Two equal rooms joined by one door

The hard box 0 < x < 16, 0 < y < 9 has a thin hard wall at x = 8, open for 1 < y < 6. Bound the lowest levels of the continuum −∇².

Bounds, including those on the lowest level's shift, are rounded outwards (lower ones down, upper ones up). Gaps and the shift come from the printed numbers.

Without the wall, the first levels are 337π²/20736 = 0.1604 and 145π²/5184 = 0.27606. With the door shut, the first is 145π²/5184 = 0.27606. At energy E, the mode sin qy with q = mπ/9 has κ = √(q² − E), and with unit value at the wall and zero at both ends, its slope drops there by D = 2κ coth 8κ.

Weinstein's method lowers the levels by relaxing ψ = 0 on the wall to the single condition ∫gψ dy = 0. Take g = 1 on (0, 0.75), 7 on (0.75, 1), 12 on (6, 6.25) and 2 on (6.25, 9), so that G = ∫g sin qy dy = [1 + 6 cos(3q/4) − 7 cos(q) + 12 cos(6q) − 10 cos(25q/4) − 2 cos(9q)]/q. At E = 0.204:

m | κ | D | G | G²/D ≤
1 | 0.28662i | −0.5050 | 5.596 | −62.01
2 | 0.5323 | 1.065 | −5.366 | 27.04
3 | 0.9448 | 1.890 | 5.809 | 17.86
4 | 1.321 | 2.642 | 1.751 | 1.17
5 | 1.686 | 3.372 | 0.367 | 0.04
6 | 2.045 | 4.090 | 2.788 | 1.91
7 | 2.4014 | 4.803 | 4.040 | 3.40
8 | 2.756 | 5.512 | −1.847 | 0.62
9 | 3.109 | 6.218 | 3.402 | 1.87
10 | 3.4613 | 6.923 | 1.212 | 0.22

The later terms add at most 7.50, for a total of at most −0.38. A negative total means that the constraint removes the one level below E, so λ₁ ≥ 0.204. From above, let ψ solve −∇²ψ = Eψ in each room. Across the door it is piecewise linear, with 0 at the ends and 3 at 1.5, 6 at 3.5 and 4 at 5.5. Its transform is F = [−6 sin(q) + 9/2 sin(3q/2) + 5/2 sin(7q/2) + 7 sin(11q/2) − 8 sin(6q)]/q². At E = 0.211:

m | κ | D | F | F²D ≤
1 | 0.29859i | −0.6373 | 18.029 | −207.1
2 | 0.5257 | 1.052 | 8.363 | 73.6
3 | 0.9411 | 1.882 | −4.966 | 46.5
4 | 1.3185 | 2.637 | −2.3125 | 14.2
5 | 1.684 | 3.368 | 0.532 | 1.0
6 | 2.0434 | 4.087 | −2.073 | 17.6
7 | 2.400 | 4.800 | −0.964 | 4.5
8 | 2.7545 | 5.509 | 0.323 | 0.6
9 | 3.108 | 6.216 | −1.4185 | 12.6
10 | 3.4603 | 6.921 | −0.594 | 2.5

The later terms add at most 28.8, for a total of at most −5.2. This has the sign of ∫|∇ψ|² − Eψ², so λ₁ ≤ 0.211. With several functions of each kind the sums become matrices, whose negative eigenvalues count the levels. The first row below starts afresh, with a constant g on each piece of wall and a single hat function in each door, and later rows subdivide these, most finely near the wall's tips. Levels that the first row already fixes to within 0.05% are left out.

functions g, ψ | λ₁ | λ₃ | λ₄ | λ₅ | λ₁'s gap/shift | time
2, 1 | 0.194 to 0.222 | 0.492 to 0.526 | 0.615 to 0.642 | 0.641 to 0.652 | 41% | 0.1 s
7, 5 | 0.2058 to 0.2093 | 0.5030 to 0.5084 | 0.6290 to 0.6340 | 0.6416 to 0.6417 | 5.1% | 0.2 s
14, 11 | 0.20678 to 0.20750 | 0.5042 to 0.5054 | 0.6300 to 0.6309 | 0.6416 to 0.6417 | 1.0% | 0.2 s
29, 23 | 0.207048 to 0.207124 | 0.5045 to 0.5048 | 0.6303 to 0.6305 | 0.6416 to 0.6417 | 0.11% | 0.3 s

The shift of λ₁ from the shut room is 0.06893 to 0.06902, and the table divides by the first. This shift is also the splitting from the lowest odd state, since that ignores the door.